Barta's bound for the XY model on a 10-site fragment of the face-centred cubic lattice

For 10 spins 1/2, H = Σ (−SᵢˣSⱼˣ − SᵢʸSⱼʸ) over 11 bonds: 1–3, 1–4, 2–4, 2–5, 4–5, 4–7, 6–7, 6–9, 7–9, 7–10, 8–10. Bound the lowest energy E with total Sᶻ = 0, and the step from E to the lowest energy with Sᶻ = 1.

Bounds are rounded outwards (lower ones down, upper ones up) unless marked “about”, and the stars' minima are rounded down. Errors and the step's range come from the printed bounds.

Every exchange element is −1/2, though the graph has odd loops, so E ≥ min Hψ/ψ for any ψ > 0 on the 252 configurations with 5 spins down. If a counts antiparallel bonds, ψ = 1 has Hψ/ψ = −0.5a. As a is at most 9 and averages 11×2×5×5/(10×9) = 55/9, −4.5 ≤ E ≤ −3.055.

Take ψ = tᵃ with t = 1.14. Exchanging an antiparallel bond's spins adds −½t^(the change in a) to the diagonal energy. The worst configuration at each a:
a | configurations | down spins of the worst | Hψ/ψ
9 | 10 | {1,2,6,7,8} | −½(2 + 2t⁻¹ + 5t⁻²) ≥ −3.801
8 | 36 | {2,3,4,6,8} | −½(t + 4 + t⁻¹ + 2t⁻²) ≥ −3.779
7 | 68 | {1,4,6,7,8} | −½(2t² + t + 3 + t⁻¹) ≥ −3.809
6 | 44 | {2,3,5,6,8} | −½(3t² + 2t + 1) ≥ −3.590
5 | 56 | {2,3,5,6,9} | −½(4t² + t) ≥ −3.170
4 | 32 | {1,4,6,7,9} | −½(t⁴ + 2t² + t) ≥ −2.715
3 | 4 | {1,2,4,5,8} | −½(t⁶ + 2t) ≥ −2.238
1 | 2 | {1…5} | −½(t⁶) ≥ −1.098
So E ≥ −3.809. Raising t worsens the row a = 7, and lowering it a = 9. Numerically, those values of a hold 34% and 15% of the true state's weight.

For comparison, a star of d bonds with Sᶻ = m has its lowest level at −Δ/4 − ½√((d+1)²/4 + (Δ² − 1)m²) if |m| ≤ (d − 1)/2, where Δ = 0 is the zz coupling. Its polarized states, at Δd/4, lie higher. H is half the sum of the stars of 1, 2 and 4 bonds around every site, with the minima −2/4, −½√(1.5² − 1×0.5²) and −½√(2.5² − 1×0.5²), so E ≥ ½(−2×0.5 − 6×0.708 − 2×1.225) = −3.849.

The eigenvector certifies −3.50332 ≤ E ≤ −3.50331. Barta's and Rayleigh's bounds, each optimized, with parameters counted after symmetry and errors relative to that upper end:
  tᵃ (1 parameter): −3.806 (8.6%) and −3.342 (4.6%)
  a factor per bond (5 parameters): −3.628 (3.6%) and −3.484 (0.55%)
  + pairs at distance 2 (9 parameters): −3.538 (0.99%) and −3.4986 (0.13%)
  + all pairs (13 parameters): −3.528 (0.70%) and −3.5022 (0.032%)
Rayleigh's best t is about 1.294, and at its unrounded value Barta's bound is about −4.3.

With 4 spins down, such functions give [−3.423, −3.3702]. So by them alone the step lies between −3.423 + 3.5022 = 0.0792 and −3.3702 + 3.528 = 0.1578. That sector's eigenvector certifies [−3.37153, −3.37152], and the two eigenvectors narrow the difference to [0.13178, 0.1318].